Bounds on the magnetization curve of the mixed-spin (1, 1/2) Heisenberg antiferromagnet on the two-sublattice square-octagon lattice, J = (1, 3/4)

Spins 1 (A sites) and 1/2 (B sites) sit on the infinite square-octagon lattice (4.8²). Its 2D cell has eight sites (A1 to A4, B1 to B4), and B3(0,−1) is B3 shifted by (0,−1) cells. Each cell's twelve bonds form two symmetry classes:
class 1, J₁ = 1: A1–B3, A1–B4, A2–B1, A2–B2, A3–B1, A3–B2, A4–B3, A4–B4 (making squares)
class 2, J₂ = 3/4: A1–B1, A2–B3(0,−1), A3–B4(−1,0), A4–B2(1,1) (making dimers)
H = Σ J Sᵢ·Sⱼ − h Σ Sᶻᵢ counts each bond once, with ħ = 1. Bound the ground-state energy per site e at every h ≥ 0, and the field h* at which all spins become polarized.

Decimal bounds and ranges are rounded outwards (lower ends down, upper ends up). Gaps and the trial energy's size come from the rounded bounds.

Let c₁, c₂ be the mean of ⟨S·S⟩ over each class, and m that of ⟨Sᶻ⟩, which by site letter is m = (1/2)m(A) + (1/2)m(B). Then e = c₁ + (3/8)c₂ − hm. A piece with total spin T has Tᶻ ≤ T, so any rising line under its levels, plotted against T, is an operator inequality in Tᶻ. Averaged over the piece's symmetry copies, it holds for these means in any state. S₁, S₂, … are a piece's spins as listed, and a sum of spins shares its letter with its quantum number.

The bond B3–A1 has levels −1, 1/2 at T = 1/2, 3/2, so c₁ ≥ max[−1, (3/2)m(A) + (3/2)m(B) − 7/4].
The bond B1–A1 likewise gives c₂ ≥ max[−1, (3/2)m(A) + (3/2)m(B) − 7/4].
(a) On the three-arm star {B1, A1, A2, A3}, K = S₂+S₃+S₄ and T = S₁+K give S₁·K = (1/2)T(T+1) − (1/2)K(K+1) − 3/8. Its lowest level for each T is −1, −3/2, −2, 3/2 at T = 1/2, 3/2, 5/2, 7/2, and Tᶻ averages to 3m(A) + m(B). So
  2c₁ + c₂ ≥ max[−2, (21/2)m(A) + (7/2)m(B) − 43/4].
(b) On the square {B3, B4, A1, A4} (opposite corners first), K = S₁+S₂, L = S₃+S₄ and T = K+L give K·L = (1/2)T(T+1) − (1/2)L(L+1) − (1/2)K(K+1). Its lowest level for each T is −2, −3, −1, 2 at T = 0, 1, 2, 3, and Tᶻ averages to 2m(A) + 2m(B). So
  4c₁ ≥ max[−3, 4m(A) + 4m(B) − 5, 6m(A) + 6m(B) − 7].

Minimizing e under these, with c₁ ≤ 1/2, c₂ ≤ 1/2, |m(A)| ≤ 1 and |m(B)| ≤ 1/2, gives a broken line:
h | optimal c₁, c₂ | optimal m(A), m(B) | e ≥
0 to 1/2 | −3/4, −1/2 | 0, 1/2 | −15/16 − (1/4)h
1/2 to 25/8 | −17/28, −11/14 | 1/7, 1/2 | −101/112 − (9/28)h
25/8 to 33/8 | −1/4, −1/4 | 1/2, 1/2 | −11/32 − (1/2)h
above 33/8 | 1/2, 1/2 | 1, 1/2 | 11/16 − (3/4)h
As e is concave in h, and its slope is at least −3/4, only the corners need proof, each by a positive combination of the inequalities:
  h = 0: e = (3/8)(2c₁ + c₂) + (1/4)c₁ ≥ −3/4 − 3/16 = −15/16
  h = 1/2: e = (3/8)(2c₁ + c₂) + (1/4)(c₁ − m(A) − m(B)) ≥ −3/4 − 5/16 = −17/16
  h = 25/8: e = (3/16)(2c₂ − 3m(A) − 3m(B)) + (c₁ − m(A) − m(B)) ≥ −21/32 − 5/4 = −61/32
  h = 33/8: e = (1/2)(2c₁ − 3m(A) − 3m(B)) + (3/16)(2c₂ − 3m(A) − 3m(B)) ≥ −7/4 − 21/32 = −77/32

Trial states give upper bounds. In the cone state the spins have azimuth 0° at A1, 0° at A2, 0° at A3, 0° at A4, 180° at B1, 180° at B2, 180° at B3, 180° at B4 in every cell, and one polar angle θ. So e ≤ −(11/16) sin²θ + (11/16) cos²θ − (3/4)h cos θ, which is least at cos θ = (3/11)h, up to 1.
State 1 has A1, A2, A3 and A4 down and the rest up: c₁ = −1/2, c₂ = −1/2 and m = −1/4, so e ≤ −11/16 + (1/4)h.
State 2 has B1, B2, B3 and B4 down and the rest up: c₁ = −1/2, c₂ = −1/2 and m = 1/4, so e ≤ −11/16 − (1/4)h.
State 3 has all spins up: c₁ = 1/2, c₂ = 1/2 and m = 3/4, so e ≤ 11/16 − (3/4)h.

The pieces are added one at a time below. Gaps are relative to 0.687, the size of the trial energy at h = 0. The last column is what the inequalities allow once e is at most the trial energy, before that is rounded.
h | e ≥ from bonds | with (a) | with (b) | e ≤ | gap | m over its saturated value
0 | −1.375 | −1.000 | −0.938 | −0.687 (state 1) | 37% | ≤ 0.52
1 | −1.625 | −1.278 | −1.224 | −0.937 (state 2) | 42% | ≤ 0.61
2 | −1.875 | −1.639 | −1.545 | −1.187 (state 2) | 52% | 0.16 to 0.77
3 | −2.125 | −2.000 | −1.867 | −1.607 (cone) | 38% | 0.29 to 0.95
4 | −2.375 | −2.362 | −2.344 | −2.312 (state 3) | 4.7% | 0.61 to 1.00

Above h = 33/8 the lower bound equals the polarized state's energy, so h* ≤ 33/8 = 4.125. The cone is lower than that state up to h = 11/3. Small tilts εu, with u = −1, −1, −1, −1, 2, 2, 2, 2 on A1, A2, A3, A4, B1, B2, B3, B4, do better. As Σ(uᵢ − uⱼ)² is 72 and 36 by class, they change a cell's energy by ε²/2 times hΣSᵢuᵢ² − ΣJSᵢSⱼ(uᵢ − uⱼ)² = 12h − 99/2, which is negative for h < 33/8. So h* = 33/8 exactly.